What an optimal T2′ certificate looks like

Example 1: bromomethane with its C–H3, C–H4 and C–H5 bonds stretched to 1.60 Å, in cc-pVDZ

Bromomethane (CH₃Br, SMILES CBr), with its C–H3, C–H4 and C–H5 bonds stretched from 1.09 to 1.60 Å. Its nuclei are fixed at these points, in Å:
C 0 1.507 0
Br 0 −0.43 0
H3 −0.761 2.004 −1.317
H4 −0.761 2.004 1.317
H5 1.521 2.004 0
We keep 14 electrons in 41 delocalized RHF/cc-pVDZ orbitals, and freeze 30 core electrons. They are named by their main parts. Filled in Hartree–Fock: 1 = σ(C–Br) + s(Br), 2 = σ(C–Br) + σ(C–H3) + σ(C–H4) + σ(C–H5) − s(Br), 3 = σ(C–H3) + σ(C–H4) − σ(C–H5) − px(Br), 4 = σ(C–H3) − σ(C–H4) − pz(Br), 5 = σ(C–Br) − σ(C–H3) − σ(C–H4) − σ(C–H5) − s(Br), 6 = σ(C–H5) − px(Br), 7 = σ(C–H3) − σ(C–H4) + pz(Br). Empty: 8 = σ*(C–Br) + σ*(C–H3) + σ*(C–H4) + σ*(C–H5), 9 = σ*(C–H3) − σ*(C–H4), 10 = σ*(C–H3) + σ*(C–H4) − σ*(C–H5), 11 = σ*(C–Br). Outer (empty, and beyond the valence shells): 12–20 = s, px, py, pz, dxy, dyz, dz², dxz, dx²−y² on C; 21–29 = s, px, py, pz, dxy, dyz, dz², dxz, dx²−y² on Br; 30–33 = s, px, py, pz on H3; 34–37 = s, px, py, pz on H4; 38–41 = s, px, py, pz on H5.

H is the Hamiltonian in these orbitals, defined by its integrals rounded to doubles, and E₀ is its lowest singlet energy, in this finite basis and not the continuum. Energies are in millihartree, measured from the Hartree–Fock energy, rounded to −2611.75490 hartree. Hartree–Fock means the solution that our iterations reach, which need not be the lowest. Bounds are proved, rounding errors included, and other numbers are only computed. The bounds are rounded outwards, and the windows between them come from the printed numbers. A solve can stop short of its optimum, usually by under 0.1 millihartree, so two solves of the same program can differ slightly.

A lower bound L comes from a semidefinite program that writes H − L as a sum of squares, plus terms that vanish at this electron number and spin. The P, Q and G conditions supply the squares O†O in which O is a sum of terms a_p a_q (P), of terms a†_p a†_q (Q), or of terms a†_p a_q and a constant (G). The T2′ condition supplies (C + u)†(C + u) + (C + v)(C + v)†, whose three-body parts cancel. Here C is a sum of cubic terms a†_p a_q a_r, and u and v are sums of single annihilators. We use the doublet part of T2′, in which C has spin ½ and is a sum of terms E_pq a_r, where E_pq = a†_p↑ a_q↑ + a†_p↓ a_q↓. The dual program minimizes the energy over one- and two-electron density matrices that give the vanishing terms a zero mean and no allowed square a negative one. No real state need have these relaxed density matrices. A square's mean is a quadratic form in its coefficients, so each condition says that this form's matrix has no negative eigenvalue. To write it, we normal-order the terms with respect to Hartree–Fock, and count distinct products of spin-orbital operators as orthonormal.

An upper bound comes from a trial state, for which we try two or more choices of orbitals and starting point, suggested by a rough solve with T2′, and keep the most promising. Apart from the bound, we compute the state's second-order perturbation correction, from a random sample of its terms if there are too many to sum. After the rough solve, each solve starts near the trial state's density matrices or from an earlier solution, so a relaxed value that hardly affects the lower bound can stay too close to the trial state's.

A selected-CI trial state of about 1 million determinants in localized orbitals gives E₀ ≤ −336.3, and second-order perturbation theory would lower its energy by 7.5. P, Q and G give E₀ ≥ −440.9, so the window between the bounds is 104.6 wide. Adding T2′ gives E₀ ≥ −348.3, a window of 12.0.

Where the energy is. The pair energy of two occupied orbitals is the mean of the terms of H that move an electron from each into the empty orbitals.
pair (a selection) | in the trial state | relaxed, with P, Q and G | relaxed, with T2′ too
2,3 | −13.9 | −19.4 | −14.7
2,5 | −16.8 | −25.3 | −17.9
3,4 | −13.1 | −15.8 | −13.9
3,5 | −15.4 | −18.6 | −16.4
4,7 | −18.2 | −23.2 | −19.0
5,5 | −15.1 | −20.7 | −15.9
5,6 | −14.2 | −18.0 | −15.2

Where the slack is. The certificate isn't unique, since a conserved quantity such as N̂ times an annihilator can be moved between C and u and v. We move all of those out of C, which makes its coefficients traceless. A block's weight is the sum of its squared coefficients, its rank counts its orthogonal squares that weigh over 1 millihartree, and its slack is the mean of its squares in the trial state. The slacks add up to the window, apart from rounding. A spin multiplet of squares counts once in the rank, and in full in the weight. With T2′, the ranks can depend on how many squares our solver starts with, and need not be what the optimum requires. With P, Q and G alone:
block | rank | weight | slack
singlet P | 593 | 52000 | 17.14
triplet P | 476 | 110000 | 13.54
singlet Q | 18 | 1300 | 6.33
triplet Q | 2 | 45 | 0.22
singlet G | 239 | 51000 | 49.75
triplet G | 141 | 27000 | 17.58
With T2′:
block | rank | weight | slack
singlet P | 167 | 19000 | 0.25
triplet P | 149 | 21000 | 0.03
singlet Q | 1 | 120 | 0.04
triplet Q | 0 | under 1 | 0.00
singlet G | 24 | 3700 | 1.36
triplet G | 9 | 120 | 0.00
T2′ | 45 | 77000 | 10.24

Dressed annihilators. The Hartree–Fock state is annihilated by a_s if s is empty and by a†_s if s is filled. So call a_s the leading term of s, in u if s is empty and in v if it is filled. Let Z be the Gram matrix of the T2′ squares' coefficients, shared equally between the two spins, and let W be its block on the leading terms. Column s of Z W⁻¹ defines a square τ_s with the coefficient 1 on the leading term of s and 0 on the other leading terms. With no repulsion, W could be f − μ on the empty orbitals and μ − f on the filled ones, for the Fock matrix f and a Fermi level μ. The table compares them, for the valence orbitals and one outer orbital of each type. It then gives, in thousandths, the trial state's mean of the leading term's square alone (n_s or 1 − n_s, for one spin), its mean of τ_s, and the mean of τ_s at the relaxed density matrices of P, Q and G, where a negative value is a violation. We start the solver with each W_ss near |f_ss − μ|. We stop it once the bound has settled, so a W_ss that hardly affects the bound can still be well off its optimal value.
orbital (a selection) | f_ss | W_ss | leading term alone | τ_s | τ_s, relaxed
1 | −1047 | 666 | 10.0 | 0.48 | −11.5
2 | −792 | 432 | 25.2 | 0.97 | −16.3
3 | −499 | 208 | 35.9 | 1.12 | −16.6
4 | −499 | 208 | 35.9 | 1.11 | −16.6
5 | −493 | 209 | 37.0 | 1.43 | −21.8
6 | −387 | 114 | 32.3 | 1.49 | 4.6
7 | −387 | 114 | 32.4 | 1.48 | 4.6
8 | 126 | 68 | 43.0 | 2.17 | −10.1
9 | 253 | 144 | 36.0 | 1.25 | −6.9
10 | 253 | 145 | 36.0 | 1.25 | −6.9
11 | 259 | 152 | 26.2 | 1.20 | −8.7
12 | 1270 | 1110 | 1.1 | 0.11 | −0.4
13 | 907 | 789 | 1.9 | 0.17 | −0.9
16 | 1531 | 1349 | 2.1 | 0.15 | −1.5
21 | 852 | 765 | 2.7 | 0.14 | −1.1
22 | 752 | 681 | 3.9 | 0.15 | −0.6
25 | 864 | 771 | 6.2 | 0.26 | −3.7
30 | 601 | 497 | 1.0 | 0.12 | 0.2
31 | 1650 | 1425 | 0.5 | 0.04 | −0.1

Off the diagonal:
orbitals (a selection) | f_st | W_st
19,37 (empty) | −245 | −228
14,20 (empty) | 238 | 219
16,39 (empty) | 234 | 209
20,39 (empty) | 231 | 219

Double excitations. If the state has the amplitude t on the excitation i↑ j↓ → a↑ b↓, then to first order τ_a needs the term −t E_bj a_i and τ_i the term t E_jb a_a, in order to vanish on it. First-order perturbation theory with the diagonal of f gives t = −(ai|bj)/Δ, where Δ = f_aa + f_bb − f_ii − f_jj. The trial state's counterpart is ⟨a†_a↑ a†_b↓ a_j↓ a_i↑⟩.
i,j → a,b (a selection) | (ai|bj) | Δ | first-order t | trial state | coefficient in τ_a | in τ_i
2,2 → 8,8 | 59 | 1836 | −0.032 | −0.036 | 0.013 | −0.038
2,2 → 11,11 | 48 | 2102 | −0.023 | −0.028 | 0.029 | −0.033
2,5 → 11,8 | 23 | 1670 | −0.014 | −0.026 | 0.025 | −0.024
3,3 → 8,8 | 34 | 1250 | −0.027 | −0.040 | 0.036 | −0.045
3,3 → 10,10 | 79 | 1504 | −0.053 | −0.069 | 0.075 | −0.060
3,4 → 10,9 | 46 | 1504 | −0.031 | −0.032 | 0.038 | −0.029
3,5 → 10,11 | 51 | 1504 | −0.034 | −0.034 | 0.042 | −0.031
3,6 → 10,10 | −49 | 1392 | 0.035 | 0.052 | −0.056 | 0.040
4,2 → 8,9 | 23 | 1670 | −0.014 | −0.028 | 0.015 | −0.026
4,4 → 9,9 | 79 | 1504 | −0.053 | −0.070 | 0.076 | −0.060
4,5 → 9,11 | 51 | 1504 | −0.034 | −0.034 | 0.042 | −0.031
5,2 → 11,8 | 59 | 1670 | −0.035 | −0.040 | 0.043 | −0.042
5,5 → 8,8 | 35 | 1238 | −0.028 | −0.040 | 0.039 | −0.048
5,5 → 11,11 | 97 | 1504 | −0.064 | −0.080 | 0.090 | −0.077
6,6 → 8,8 | 24 | 1026 | −0.023 | −0.037 | 0.042 | −0.047
6,6 → 10,10 | 40 | 1280 | −0.031 | −0.045 | 0.054 | −0.037
7,2 → 9,8 | 32 | 1558 | −0.021 | −0.028 | 0.029 | −0.025
7,4 → 8,8 | 23 | 1138 | −0.020 | −0.033 | 0.034 | −0.036
7,5 → 9,8 | −21 | 1259 | 0.017 | 0.025 | −0.031 | 0.028
7,7 → 9,9 | 40 | 1280 | −0.031 | −0.045 | 0.054 | −0.037
7,7 → 27,27 | 66 | 2472 | −0.027 | −0.031 | 0.033 | −0.022
7,7 → 28,28 | 53 | 2328 | −0.023 | −0.025 | 0.026 | −0.017

Other terms. These are the largest coefficients of E_pq a_r in some of the τ_s. Before each we give the integral (sr|pq), to which its product with a†_s contributes.

τ_1:
p,q,r | (sr|pq) | coefficient
28,28,2 | −81 | 0.04
27,27,2 | −78 | 0.04
28,28,11 | −39 | 0.04
21,21,2 | −57 | 0.04
24,24,2 | −64 | 0.03
22,22,2 | −64 | 0.03
21,22,6 | −48 | 0.03
21,24,7 | 48 | −0.03

τ_5:
p,q,r | (sr|pq) | coefficient
23,23,11 | −56 | 0.12
25,25,11 | −58 | 0.12
26,26,11 | −58 | 0.12
29,29,11 | −54 | 0.11
27,27,11 | −52 | 0.11
28,28,11 | −51 | 0.11
24,24,11 | −44 | 0.10
22,22,11 | −44 | 0.10

τ_10:
p,q,r | (sr|pq) | coefficient
41,41,6 | 81 | 0.12
38,38,6 | 55 | 0.12
40,40,6 | 79 | 0.11
39,39,6 | 74 | 0.11
13,10,10 | 81 | 0.10
38,38,3 | −49 | −0.09
20,10,8 | 44 | 0.09
39,39,8 | −150 | −0.09

How the squares rebuild H. The term a†_s↑ a†_p↓ a_q↓ a_r↑ has the coefficient (sr|pq) in H. The T2′ squares supply it through products of a cubic term with a single operator from u or v, which can carry any of the four indices, and through products of two cubic terms. Up to rounding, the parts in each row add up to the integral.
integral (a selection) | value | single s | single r | single p | single q | two cubic terms | P | Q and G
(1,2|1,2) | 81 | 15 | 2 | 15 | 2 | 18 | 0 | 30
(2,3|8,10) | 52 | 20 | 8 | 3 | 8 | 9 | 1 | 3
(2,5|8,11) | 58 | 19 | 6 | 2 | 10 | 15 | 1 | 5
(2,5|11,5) | −54 | 0 | −6 | −9 | −11 | −18 | 0 | −10
(3,6|5,11) | −58 | −4 | 0 | −13 | −11 | −21 | 0 | −10
(3,10|3,10) | 79 | 14 | 11 | 14 | 11 | 14 | 8 | 8
(4,7|4,7) | 100 | 18 | 8 | 18 | 8 | 35 | 1 | 13
(5,11|5,11) | 97 | 17 | 14 | 17 | 14 | 19 | 4 | 13
(8,10|8,10) | 85 | 5 | 11 | 5 | 11 | 20 | 29 | 4
(21,24|21,24) | 66 | 3 | 10 | 3 | 10 | 17 | 21 | 3

Example 2: vinyl bromide with its H4–C1–C2–Br dihedral at 0°, in 6-31G

The definitions and methods carry over from above, with every symbol now referring to this example.

Vinyl bromide (C₂H₃Br, SMILES C=CBr, with its heavy atoms numbered from the left), with its H4–C1–C2–Br dihedral at 0°. Its nuclei are fixed at these points, in Å:
C1 −0.298 0.307 −2.077
C2 −0.229 −0.525 −1.059
Br 0.119 0.046 0.714
H4 −0.16 1.368 −1.963
H5 −0.498 −0.058 −3.07
H6 −0.361 −1.593 −1.133
We keep 18 electrons in 35 localized RHF/6-31G orbitals, and freeze 32 core electrons. Filled in Hartree–Fock: 1 = σ(C1–C2), 2 = π(C1–C2), 3 = σ(C1–H4), 4 = σ(C1–H5), 5 = σ(C2–Br), 6 = σ(C2–H6), 7 = s(Br), 8 = p(Br), 9 = p′(Br). Empty: 10 = σ*(C1–C2), 11 = π*(C1–C2), 12 = σ*(C1–H4), 13 = σ*(C1–H5), 14 = σ*(C2–Br), 15 = σ*(C2–H6). Outer (empty, and beyond the valence shells): 16–19 = s, px, py, pz on C1; 20–23 = s, px, py, pz on C2; 24–32 = s, px, py, pz, dxy, dyz, dz², dxz, dx²−y² on Br; 33 = s on H4; 34 = s on H5; 35 = s on H6.

Energies are in millihartree, measured from the Hartree–Fock energy, rounded to −2649.46843 hartree.

A selected-CI trial state of about 1 million determinants in localized orbitals gives E₀ ≤ −251.3, and second-order perturbation theory would lower its energy by 3.2. P, Q and G give E₀ ≥ −334.5, so the window between the bounds is 83.2 wide. Adding T2′ gives E₀ ≥ −257.1, a window of 5.8.

Where the energy is.
pair (a selection) | in the trial state | relaxed, with P, Q and G | relaxed, with T2′ too
1,1: σ(C1–C2), σ(C1–C2) | −10.4 | −16.7 | −10.7
1,2: σ(C1–C2), π(C1–C2) | −19.8 | −24.8 | −20.2
2,2: π(C1–C2), π(C1–C2) | −26.7 | −29.9 | −26.9
2,3: π(C1–C2), σ(C1–H4) | −8.1 | −11.1 | −8.4
2,4: π(C1–C2), σ(C1–H5) | −8.4 | −11.6 | −8.7
2,5: π(C1–C2), σ(C2–Br) | −8.2 | −10.6 | −8.4
2,6: π(C1–C2), σ(C2–H6) | −8.5 | −11.7 | −8.9
3,3: σ(C1–H4), σ(C1–H4) | −18.3 | −23.9 | −18.6
3,4: σ(C1–H4), σ(C1–H5) | −7.0 | −9.8 | −7.3
5,5: σ(C2–Br), σ(C2–Br) | −14.3 | −18.1 | −14.6
6,6: σ(C2–H6), σ(C2–H6) | −18.2 | −24.4 | −18.5

Where the slack is. With P, Q and G alone:
block | rank | weight | slack
singlet P | 341 | 31000 | 8.24
triplet P | 252 | 84000 | 9.28
singlet Q | 26 | 2200 | 5.40
triplet Q | 4 | 210 | 0.58
singlet G | 237 | 52000 | 44.42
triplet G | 137 | 28000 | 15.13
With T2′:
block | rank | weight | slack
singlet P | 117 | 12000 | 0.09
triplet P | 87 | 14000 | 0.01
singlet Q | 6 | 340 | 0.05
triplet Q | 0 | under 1 | 0.00
singlet G | 23 | 2600 | 0.54
triplet G | 10 | 200 | 0.00
T2′ | 39 | 81000 | 4.99

Dressed annihilators.
orbital (a selection) | f_ss | W_ss | leading term alone | τ_s | τ_s, relaxed
1 σ(C1–C2) | −919 | 566 | 12.1 | 0.36 | −9.4
2 π(C1–C2) | −418 | 166 | 47.4 | 0.76 | −3.6
3 σ(C1–H4) | −702 | 404 | 14.0 | 0.36 | −7.6
4 σ(C1–H5) | −704 | 411 | 14.2 | 0.37 | −7.8
5 σ(C2–Br) | −710 | 423 | 19.8 | 0.49 | −9.6
6 σ(C2–H6) | −734 | 434 | 14.1 | 0.37 | −8.1
7 s(Br) | −877 | 593 | 6.3 | 0.22 | −4.8
8 p(Br) | −421 | 165 | 6.6 | 0.37 | −1.6
9 p′(Br) | −421 | 167 | 7.6 | 0.43 | −0.1
10 σ*(C1–C2) | 871 | 699 | 10.3 | 0.22 | −6.1
11 π*(C1–C2) | 221 | 118 | 44.5 | 0.71 | −12.0
12 σ*(C1–H4) | 648 | 507 | 10.7 | 0.19 | −3.6
13 σ*(C1–H5) | 643 | 504 | 10.6 | 0.19 | −3.4
14 σ*(C2–Br) | 282 | 168 | 21.4 | 0.59 | −9.4
15 σ*(C2–H6) | 628 | 486 | 10.9 | 0.20 | −3.6
16 outer s(C1) | 1079 | 959 | 1.3 | 0.06 | −0.6
17 outer px(C1) | 785 | 657 | 2.7 | 0.09 | −0.7
24 outer s(Br) | 447 | 389 | 3.3 | 0.11 | −1.0
25 outer px(Br) | 498 | 448 | 4.3 | 0.10 | −0.7
28 outer dxy(Br) | 4431 | 4186 | 0.1 | 0.01 | −0.1
33 outer s(H4) | 857 | 738 | 1.3 | 0.06 | −0.1

Off the diagonal:
orbitals (a selection) | f_st | W_st
5,7 (occupied) | −209 | 180
1,6 (occupied) | −111 | 103
1,3 (occupied) | −111 | 100
1,4 (occupied) | −107 | 96
13,34 (empty) | 404 | 337
15,35 (empty) | 402 | 336
22,30 (empty) | −239 | −226
20,30 (empty) | −187 | −180

Double excitations.
i,j → a,b (a selection) | (ai|bj) | Δ | first-order t | trial state | coefficient in τ_a | in τ_i
1,1 → 10,10: σ(C1–C2), σ(C1–C2) → σ*(C1–C2), σ*(C1–C2) | 143 | 3580 | −0.040 | −0.048 | 0.048 | −0.043
1,2 → 10,11: σ(C1–C2), π(C1–C2) → σ*(C1–C2), π*(C1–C2) | 108 | 2429 | −0.044 | −0.047 | 0.052 | −0.045
2,2 → 11,11: π(C1–C2), π(C1–C2) → π*(C1–C2), π*(C1–C2) | 140 | 1278 | −0.110 | −0.168 | 0.176 | −0.170
2,5 → 11,14: π(C1–C2), σ(C2–Br) → π*(C1–C2), σ*(C2–Br) | −43 | 1631 | 0.026 | 0.027 | −0.031 | 0.029
3,3 → 33,33: σ(C1–H4), σ(C1–H4) → outer s(H4), outer s(H4) | 72 | 3118 | −0.023 | −0.025 | 0.024 | −0.020
4,4 → 13,13: σ(C1–H5), σ(C1–H5) → σ*(C1–H5), σ*(C1–H5) | 158 | 2694 | −0.059 | −0.080 | 0.073 | −0.062
4,4 → 34,34: σ(C1–H5), σ(C1–H5) → outer s(H5), outer s(H5) | 72 | 3090 | −0.023 | −0.026 | 0.023 | −0.020
5,5 → 14,14: σ(C2–Br), σ(C2–Br) → σ*(C2–Br), σ*(C2–Br) | 129 | 1984 | −0.065 | −0.092 | 0.089 | −0.091
5,7 → 14,14: σ(C2–Br), s(Br) → σ*(C2–Br), σ*(C2–Br) | −16 | 2151 | 0.007 | 0.025 | −0.025 | 0.025
6,6 → 15,15: σ(C2–H6), σ(C2–H6) → σ*(C2–H6), σ*(C2–H6) | 158 | 2724 | −0.058 | −0.079 | 0.071 | −0.063
6,6 → 35,35: σ(C2–H6), σ(C2–H6) → outer s(H6), outer s(H6) | 70 | 3162 | −0.022 | −0.024 | 0.021 | −0.019
7,7 → 14,14: s(Br), s(Br) → σ*(C2–Br), σ*(C2–Br) | 46 | 2318 | −0.020 | −0.026 | 0.021 | −0.033
8,8 → 26,26: p(Br), p(Br) → outer py(Br), outer py(Br) | 49 | 1840 | −0.027 | −0.033 | 0.034 | −0.024
9,9 → 25,25: p′(Br), p′(Br) → outer px(Br), outer px(Br) | 52 | 1838 | −0.028 | −0.035 | 0.036 | −0.022

Other terms.

τ_3, led by σ(C1–H4):
p,q,r | (sr|pq) | coefficient
33,33,3: outer s(H4), outer s(H4), σ(C1–H4) | 488 | −0.21
12,12,3: σ*(C1–H4), σ*(C1–H4), σ(C1–H4) | 644 | −0.19
33,12,33: outer s(H4), σ*(C1–H4), outer s(H4) | −72 | 0.17
33,33,12: outer s(H4), outer s(H4), σ*(C1–H4) | −110 | 0.16
3,3,3: σ(C1–H4), σ(C1–H4), σ(C1–H4) | 692 | −0.13
33,12,12: outer s(H4), σ*(C1–H4), σ*(C1–H4) | −31 | 0.12
12,33,3: σ*(C1–H4), outer s(H4), σ(C1–H4) | 126 | −0.09
33,3,33: outer s(H4), σ(C1–H4), outer s(H4) | 72 | −0.07

τ_5, led by σ(C2–Br):
p,q,r | (sr|pq) | coefficient
29,29,14: outer dyz(Br), outer dyz(Br), σ*(C2–Br) | −140 | 0.14
31,31,14: outer dxz(Br), outer dxz(Br), σ*(C2–Br) | −140 | 0.14
30,30,14: outer dz²(Br), outer dz²(Br), σ*(C2–Br) | −141 | 0.14
28,28,14: outer dxy(Br), outer dxy(Br), σ*(C2–Br) | −134 | 0.13
32,32,14: outer dx²−y²(Br), outer dx²−y²(Br), σ*(C2–Br) | −134 | 0.13
7,7,14: s(Br), s(Br), σ*(C2–Br) | −95 | 0.13
27,27,14: outer pz(Br), outer pz(Br), σ*(C2–Br) | −49 | 0.12
10,10,14: σ*(C1–C2), σ*(C1–C2), σ*(C2–Br) | 126 | −0.11

τ_11, led by π*(C1–C2):
p,q,r | (sr|pq) | coefficient
3,3,2: σ(C1–H4), σ(C1–H4), π(C1–C2) | 112 | 0.20
4,4,2: σ(C1–H5), σ(C1–H5), π(C1–C2) | 110 | 0.20
12,12,2: σ*(C1–H4), σ*(C1–H4), π(C1–C2) | 108 | 0.19
13,13,2: σ*(C1–H5), σ*(C1–H5), π(C1–C2) | 107 | 0.19
11,2,2: π*(C1–C2), π(C1–C2), π(C1–C2) | 140 | 0.18
16,16,2: outer s(C1), outer s(C1), π(C1–C2) | 75 | 0.17
17,17,2: outer px(C1), outer px(C1), π(C1–C2) | 97 | 0.17
19,19,2: outer pz(C1), outer pz(C1), π(C1–C2) | 69 | 0.15

τ_14, led by σ*(C2–Br):
p,q,r | (sr|pq) | coefficient
31,31,5: outer dxz(Br), outer dxz(Br), σ(C2–Br) | −140 | −0.13
7,7,5: s(Br), s(Br), σ(C2–Br) | −95 | −0.13
29,29,5: outer dyz(Br), outer dyz(Br), σ(C2–Br) | −140 | −0.12
28,28,5: outer dxy(Br), outer dxy(Br), σ(C2–Br) | −134 | −0.12
32,32,5: outer dx²−y²(Br), outer dx²−y²(Br), σ(C2–Br) | −134 | −0.12
30,30,5: outer dz²(Br), outer dz²(Br), σ(C2–Br) | −141 | −0.12
9,9,5: p′(Br), p′(Br), σ(C2–Br) | −70 | −0.12
8,8,5: p(Br), p(Br), σ(C2–Br) | −72 | −0.12

How the squares rebuild H.
integral (a selection) | value | single s | single r | single p | single q | two cubic terms | P | Q and G
(3,12|3,12) | 158 | 25 | 40 | 25 | 40 | −5 | 17 | 16
(4,13|4,13) | 158 | 26 | 40 | 26 | 40 | −5 | 17 | 16
(5,14|23,14) | −62 | −24 | 0 | −15 | 2 | −11 | 1 | −13
(6,35|15,35) | −71 | −13 | −20 | 1 | −23 | 2 | −17 | −1
(7,8|7,8) | 95 | 27 | 7 | 27 | 7 | 2 | 0 | 25
(7,8|24,26) | 52 | 32 | 8 | 2 | 5 | 4 | 0 | 1
(7,9|7,9) | 94 | 17 | 5 | 17 | 5 | 1 | 0 | 49
(7,9|24,25) | 54 | 32 | 8 | 3 | 7 | 4 | 0 | 1
(13,34|13,34) | 83 | −4 | −19 | −4 | −19 | −5 | 135 | 0
(15,35|15,35) | 84 | −5 | −21 | −5 | −21 | −6 | 140 | 0

Example 3: the methyl anion with its C–H4 bond stretched to 1.30 Å, in cc-pVDZ

The definitions and methods carry over from above, with every symbol now referring to this example.

The methyl anion (CH₃⁻, SMILES [CH3-]), with its C–H4 bond stretched from 1.15 to 1.30 Å. Its nuclei are fixed at these points, in Å:
C −0.032 0.175 0
H2 −0.495 −0.38 0.889
H3 −0.495 −0.38 −0.889
H4 1.182 −0.29 0
We keep 8 electrons in 28 delocalized RHF/cc-pVDZ orbitals, and freeze 2 core electrons. They are named by their main parts. Filled in Hartree–Fock: 1 = sp(C) + σ(C–H2) + σ(C–H3) + σ(C–H4), 2 = σ(C–H2) − σ(C–H3), 3 = σ(C–H2) + σ(C–H3) − σ(C–H4), 4 = sp(C). Empty: 5 = σ*(C–H4), 6 = σ*(C–H2) + σ*(C–H3), 7 = σ*(C–H2) − σ*(C–H3). Outer (empty, and beyond the valence shells): 8–16 = s, px, py, pz, dxy, dyz, dz², dxz, dx²−y² on C; 17–20 = s, px, py, pz on H2; 21–24 = s, px, py, pz on H3; 25–28 = s, px, py, pz on H4.

Energies are in millihartree, measured from the Hartree–Fock energy, rounded to −39.47265 hartree.

A selected-CI trial state of about 500,000 determinants in natural orbitals gives E₀ ≤ −192.1, and second-order perturbation theory would lower its energy by 0.67. P, Q and G give E₀ ≥ −228.5, so the window between the bounds is 36.4 wide. Adding T2′ gives E₀ ≥ −193.8, a window of 1.7.

Where the energy is.
pair (a selection) | in the trial state | relaxed, with P, Q and G | relaxed, with T2′ too
1,2 | −21.0 | −26.2 | −21.3
2,2 | −19.2 | −22.9 | −19.4
2,4 | −21.1 | −22.8 | −21.4
3,3 | −21.5 | −25.1 | −21.7
3,4 | −21.5 | −23.4 | −21.7
4,4 | −19.4 | −23.1 | −19.6

Where the slack is. With P, Q and G alone:
block | rank | weight | slack
singlet P | 306 | 45000 | 6.91
triplet P | 259 | 92000 | 6.68
singlet Q | 4 | 550 | 1.40
triplet Q | 0 | under 1 | 0.00
singlet G | 99 | 40000 | 14.85
triplet G | 61 | 22000 | 6.50
With T2′:
block | rank | weight | slack
singlet P | 137 | 14000 | 0.05
triplet P | 112 | 15000 | 0.01
singlet Q | 0 | under 1 | 0.00
triplet Q | 0 | under 1 | 0.00
singlet G | 14 | 2100 | 0.19
triplet G | 4 | 9.9 | 0.00
T2′ | 32 | 61000 | 1.40

Dressed annihilators. Here W is nearly singular, so in forming the τ_s we don't count the leading term of 5.
orbital (a selection) | f_ss | W_ss | leading term alone | τ_s | τ_s, relaxed
1 | −563 | 608 | 15.8 | 0.16 | −8.7
2 | −210 | 315 | 24.2 | 0.21 | −8.0
3 | −180 | 300 | 27.5 | 0.22 | −8.5
4 | −21 | 132 | 26.1 | 0.44 | 7.8
5 | 749 | 204 | 20.6 | – | –
6 | 872 | 318 | 14.0 | 0.30 | −5.9
7 | 874 | 315 | 15.8 | 0.14 | −3.3
8 | 1503 | 971 | 2.6 | 0.02 | −0.3
9 | 1067 | 574 | 2.0 | 0.03 | −0.4
12 | 2144 | 1543 | 2.6 | 0.02 | −0.9
17 | 810 | 344 | 2.5 | 0.13 | −1.2
18 | 2171 | 1568 | 1.1 | 0.01 | −0.2

Off the diagonal:
orbitals (a selection) | f_st | W_st
16,27 (empty) | −304 | −281
12,26 (empty) | −269 | −259
14,19 (empty) | −261 | −245
5,25 (empty) | 257 | 199

Double excitations.
i,j → a,b (a selection) | (ai|bj) | Δ | first-order t | trial state | coefficient in τ_a | in τ_i
1,1 → 5,5 | 58 | 2624 | −0.022 | −0.027 | – | −0.031
1,1 → 6,6 | 78 | 2870 | −0.027 | −0.034 | 0.025 | −0.034
1,3 → 5,5 | −45 | 2241 | 0.020 | 0.027 | – | 0.023
1,3 → 6,6 | 43 | 2487 | −0.017 | −0.023 | 0.024 | −0.020
2,1 → 7,6 | 58 | 2519 | −0.023 | −0.027 | 0.027 | −0.024
2,2 → 6,6 | 64 | 2164 | −0.030 | −0.041 | 0.036 | −0.041
2,2 → 7,7 | 107 | 2168 | −0.049 | −0.064 | 0.065 | −0.059
2,3 → 7,6 | 45 | 2136 | −0.021 | −0.026 | 0.027 | −0.024
3,3 → 5,5 | 112 | 1858 | −0.060 | −0.084 | – | −0.083
3,3 → 6,6 | 39 | 2104 | −0.019 | −0.024 | 0.037 | −0.023
3,3 → 25,25 | 50 | 2016 | −0.025 | −0.029 | 0.036 | −0.025
3,4 → 5,5 | 33 | 1699 | −0.019 | −0.032 | – | −0.029
4,2 → 10,7 | −49 | 2166 | 0.023 | 0.024 | −0.027 | 0.015
4,4 → 5,5 | 37 | 1540 | −0.024 | −0.040 | – | −0.048
4,4 → 6,6 | 28 | 1786 | −0.016 | −0.025 | 0.033 | −0.028
4,4 → 7,7 | 39 | 1790 | −0.022 | −0.036 | 0.037 | −0.043
4,4 → 10,10 | 84 | 2164 | −0.039 | −0.048 | 0.053 | −0.032

Other terms.

τ_3:
p,q,r | (sr|pq) | coefficient
28,28,5 | 132 | −0.18
27,27,5 | 128 | −0.15
28,28,3 | 512 | −0.15
27,27,3 | 516 | −0.15
26,26,3 | 522 | −0.13
25,25,5 | 94 | −0.13
26,26,5 | 117 | −0.13
28,28,1 | −133 | 0.12

τ_6:
p,q,r | (sr|pq) | coefficient
28,28,3 | 7 | −0.13
26,26,3 | 9 | −0.11
28,28,4 | −32 | −0.11
27,27,3 | 12 | −0.10
26,26,4 | −38 | −0.10
27,27,4 | −36 | −0.10
26,26,5 | 1 | −0.09
25,25,3 | 4 | −0.09

τ_25:
p,q,r | (sr|pq) | coefficient
28,28,3 | 113 | 0.07
26,26,3 | 118 | 0.07
27,27,3 | 114 | 0.06
5,3,3 | 26 | 0.06
26,5,25 | −35 | −0.05
3,3,3 | 80 | 0.05
25,25,3 | 52 | 0.05
5,3,25 | 94 | 0.04

How the squares rebuild H.
integral (a selection) | value | single s | single r | single p | single q | two cubic terms | P | Q and G
(1,2|1,2) | 119 | 36 | 12 | 36 | 12 | 16 | 1 | 6
(1,2|6,7) | 84 | 30 | 18 | 7 | 9 | 16 | 1 | 4
(1,2|7,14) | 64 | 31 | 2 | 2 | 14 | 10 | 0 | 5
(1,3|1,3) | 93 | 30 | 7 | 30 | 7 | 13 | 1 | 4
(2,7|2,7) | 107 | 20 | 20 | 20 | 20 | 12 | 7 | 8
(3,5|3,5) | 112 | 26 | 17 | 26 | 17 | 13 | 7 | 5
(3,28|5,28) | 58 | 9 | 23 | 0 | 25 | −3 | 3 | 0
(5,26|5,26) | 76 | 0 | 32 | 0 | 32 | −5 | 17 | 0
(6,7|6,7) | 83 | 8 | 8 | 8 | 8 | 15 | 34 | 3